The vertical singlet–triplet gap of oxazole, by partitioning

Oxazole, C₃H₃NO, is the planar ring O–CH–N–CH–CH, numbered 1 to 5 in that order. The ring atoms lie on a circle in the yz plane, with z pointing from its centre to O1 and numbers increasing from +z towards +y, and outside bonds are radial. It has O1–C2 = 1.35, C2–N3 = 1.30, N3–C4 = 1.37, C4–C5 = 1.38, C5–O1 = 1.34 and C–H = 1.09 Å. Ĥ is the Coulomb Hamiltonian of 6 π electrons (30 more are frozen) in 5 orbitals: π₁² π₂² π₃² of Hartree–Fock (RHF) in cc-pVDZ, and the 2 virtual π combinations closest to the STO-3G space. Its rounded integrals define a finite-basis problem, not the continuum one. Energies are in mEh, with totals counted from E(RHF) = −244.641 Eh. The Fock levels are π₁ −662 (57% on O1), π₂ −447 (46% on N3), π₃ −337 (40% on C5), π₄ 235 (37% on C2) and π₅ 328 (39% on C4). Percentages are uncertified weights of orbitals on atoms and, below, of vectors in excitations i → a of the RHF determinant (only the largest are listed). The active orbitals are then relaxed to minimize the mean energy of the two states below (CASSCF), and keep their names.

Bound G = E(triplet) − E(singlet) between the lowest states of each spin in these orbitals (labels in Cs), from growing sets of perturbatively selected configurations. Bounds are rounded outwards. Widths are taken from the printed bounds; other table entries, intermediate steps and diagnostics use unrounded values.

As an exception, the bounds on G come from the printed bounds on the two energies. The Ritz bound U is rounded up.

Each set starts from the heaviest configuration in its spin's lowest state, as found by an untimed diagonalization. The kept configurations give a Ritz bound U, with residual r. Replacing Ĥ's block among the others by anything smaller gives a lower bound, as a small Schur complement. Two choices are a flat floor q, and a scaled diagonal U + κ(D − U), with D each configuration's mean energy. The best q and κ are found from that whole block, and proved by Cholesky factorizations. For small r, the scaled bound is usually about U − e₂/κ, where e₂ = Σr²/(D − U) is the second-order correction.

The singlet (50 ¹A′ states) starts from RHF's occupations. Its largest second-order terms are 11.7 (π₂ π₃ → π₄ π₅), 11.0 (π₃² → π₄²) and 7.76 (π₃² → π₅²). With a residual norm of 205.38 and q = 218, the flat bound is 110.16 − √(107.84² + 205.38²) ≈ −121.9.
kept | ms | U | ‖r‖ | q | flat bound | e₂ | κ | scaled bound | state that limits κ
1 | 2 | 2.4 | 205 | 218 | −121.9 | 53.3 | 0.38 | −101.0 | 22% π₂ → π₄
2 | 1 | −8.4 | 194 | 236 | −116.5 | 43.7 | 0.43 | −91.9 | 31% π₂ → π₄
5 | 1 | −26.6 | 158 | 274 | −95.9 | 25.8 | 0.57 | −69.3 | 44% π₂ → π₄
9 | 1 | −42.0 | 107 | 274 | −77.2 | 10.5 | 0.61 | −59.3 | 16% π₁ → π₅
15 | 1 | −51.1 | 56.0 | 285 | −61.6 | 2.54 | 0.65 | −55.3 | 37% π₂ → π₄
22 | 1 | −53.25 | 29.6 | 297 | −56.81 | 0.635 | 0.72 | −54.23 | 20% π₁ → π₄
With 15 kept, the scaled bound is 1.4 under the uncertified −53.887, and the flat one 7.7. Plain U − e₂ is no bound: with 1 kept it gives −50.9, above that −53.887.

The triplet (45 ³A′ states) starts from π₃ → π₄. Its largest second-order terms are 13.5 (π₃ → π₅), 12.0 (π₂ → π₅) and 6.68 (π₁ → π₅). With a residual norm of 169.54 and q = 168, the flat bound is 167.40 − √(0.60² + 169.54²) ≈ −2.2.
kept | ms | U | ‖r‖ | q | flat bound | e₂ | κ | scaled bound | state that limits κ
1 | 0.9 | 166.9 | 170 | 168 | −2.2 | 68.5 | 0.01 | 0.2 | 44% π₃ → π₅
2 | 1 | 154.7 | 167 | 220 | 17.3 | 49.7 | 0.30 | 56.1 | 38% π₂ → π₄
4 | 0.9 | 135.9 | 153 | 230 | 22.6 | 30.3 | 0.42 | 76.0 | 70% π₂ → π₄
10 | 1 | 117.2 | 108 | 410 | 77.4 | 13.8 | 0.59 | 92.3 | 29% π₃² → π₄ π₅
15 | 1 | 110.3 | 78.0 | 419 | 88.5 | 7.87 | 0.64 | 96.3 | 25% π₃² → π₄ π₅
20 | 1 | 103.0 | 52.2 | 426 | 93.2 | 2.52 | 0.68 | 99.0 | 58% π₁ → π₄
With 15 kept, the scaled bound is 4.1 under the uncertified 100.407, and the flat one 12. Plain U − e₂ is no bound: with 2 kept it gives 105.0, above that 100.407. Ignoring the signs outside the kept 15, as Gershgorin's discs do, would cut κ from 0.64 to 0.25.

Row by row, with the better lower bound, G lies in [−2.2, 267.9], [64.5, 246.6], [102.6, 205.2], [134.3, 176.5], [147.4, 165.6] and [152.25, 157.23]. The last is [4.14, 4.28] eV, with a width of 3.2% of the uncertified |G| = 154.3 mEh. In this space the singlet is lower, as row 2 is the first to show.